²⁰F in the d5/2–s1/2 shell model with a contact force, spin 2

²⁰F is modelled as one proton and three neutrons outside an inert ¹⁶O core, in the finite basis of the orbits 0d5/2 and 1s1/2 at ε = 0 and 0.9 MeV. They interact only through the contact force −C b³ δ(r₁ − r₂), for oscillator orbitals of length b, with C = 60 MeV. Bound E, the lowest of the 14 levels with spin I = 2.

Bounds are rounded outwards (lower ones down, upper ones up). Gaps come from the printed numbers, and each set of other percentages is rounded to sum to 100%.

Diagonal elements of the interaction V, in MeV:
d5/2–d5/2, J = 0…5: −3.00, −1.63, −0.69, −0.91, −0.29, −1.43
d5/2–s1/2, J = 2, 3: −0.48, −1.19 (T = 0) and −0.71, 0 (T = 1)
s1/2–s1/2, J = 0, 1: −2.44, −2.44
Between J = 0 pairs in d5/2, s1/2, V ≈ [−3.00, −1.03; −1.03, −2.44].

Average over all determinants of protons (d5/2)¹, neutrons (d5/2)³. Pair counts times means of the unrounded V, isospin 0 then 1, are 1.75·(−1.286) + 4.25·(−0.600) for d5/2–d5/2. With Σε = 0, this centroid, taken without regard to spin, is −4.80.

H is the sum over 6 pairs of V + (ε₁ + ε₂)/3, whose lowest eigenvalues, with their (J, T), are at least −3.604 (0, 1), −2.447 (1, 0), −1.603 (3, 0) and −1.429 (5, 0). So E ≥ 6·(−3.604) ≥ −21.63. By Yang's bound one pair state holds at most 4·14/(2·16) = 7/4 pairs, so filling the multiplets gives E ≥ (21/4)·(−3.604) + (3/4)·(−2.447) ≥ −20.76.

Minimizing ⟨H⟩ over two-body density matrices that obey necessary conditions gives a lower bound. Coupled to good angular momentum, the matrix has 16 entries, with ⟨I²⟩ = 6 (which fixes the spin only on average) and ⟨T²⟩ ≥ 2. D, Q and G require ⟨O†O⟩ ≥ 0 for O = aa, a†a† and a†a, and T1 and T2 require ⟨O†O + OO†⟩ ≥ 0 for a†a†a† and a†a†a, in blocks labelled by the rank and isospin of O. Where a row's optimum clearly violates a block not yet imposed, one is named. The last row gives up isospin averaging, to fix exactly Z = 1 valence proton.
conditions | blocks, largest size | E ≥ | gap | violated eigenvalue | time
D | 8, 2 | −17.14 | 335% | G(1, 0): −0.59 | 8 ms
DQ | 16, 2 | −17.14 | 335% | G(1, 0): −0.59 | 10 ms
DG | 20, 3 | −11.64 | 141% | T2(5/2, 1/2): −0.085 | 20 ms
DQG | 28, 3 | −11.64 | 141% | T2(5/2, 1/2): −0.085 | 20 ms
+T1 | 40, 6 | −11.64 | 141% | T2(5/2, 1/2): −0.085 | 30 ms
+T2 | 55, 18 | −10.65 | 106% | – | 70 ms
+sharp Z | 62, 36 | −9.38 | 61% | – | 0.3 s
From above, diagonalization (51 states, 8 ms) gives −7.64. So −9.38 ≤ E ≤ −7.64 MeV, with the lower bound from the +sharp Z row, whose own certificate isn't printed. Gaps to that upper bound are shares of 2.84 MeV, the trial state's gain below the centroid.

In the trial state, the DQG certificate's squares make up its gap of 4.00 MeV (G 79%, D 21%). Of its 12 G blocks, these matter most. Listed, from unrounded values, are the lowest eigenvalue at the DQ optimum, the MeV lost if the block is dropped, its squares' value in the trial state, and the main transitions in its leading square.
block | eigenvalue | loss | value | transitions
(1, 0) | −0.59 | 1.9 | 0.12 | 95% s1/2→s1/2, 5% d5/2→d5/2
(2, 0) | −0.32 | 0.60 | 0.81 | 61% d5/2→s1/2, 39% s1/2→d5/2
(3, 0) | −0.32 | 0.39 | 1.32 | 75% d5/2→d5/2, 16% d5/2→s1/2, 9% s1/2→d5/2
(5, 0) | −0.15 | 0.34 | 0.89 | 100% d5/2→d5/2

The orbits' occupations (uncertified), and the number of pairs in the fullest J = 0 isotriplet:
optimum | d5/2 | s1/2 | pairs
DQ | 2.82 | 1.18 | 4.10
DQG | 2.63 | 1.37 | 1.80
+T1 | 2.63 | 1.37 | 1.80
+T2 | 2.34 | 1.66 | 1.71
diagonalization | 3.69 | 0.31 | 0.84

With ⟨H⟩ ≤ −7.64 added, the last rung proves that the lowest state has, on average, 1.31 to 4.00 nucleons in d5/2 and 0.00 to 2.69 in s1/2.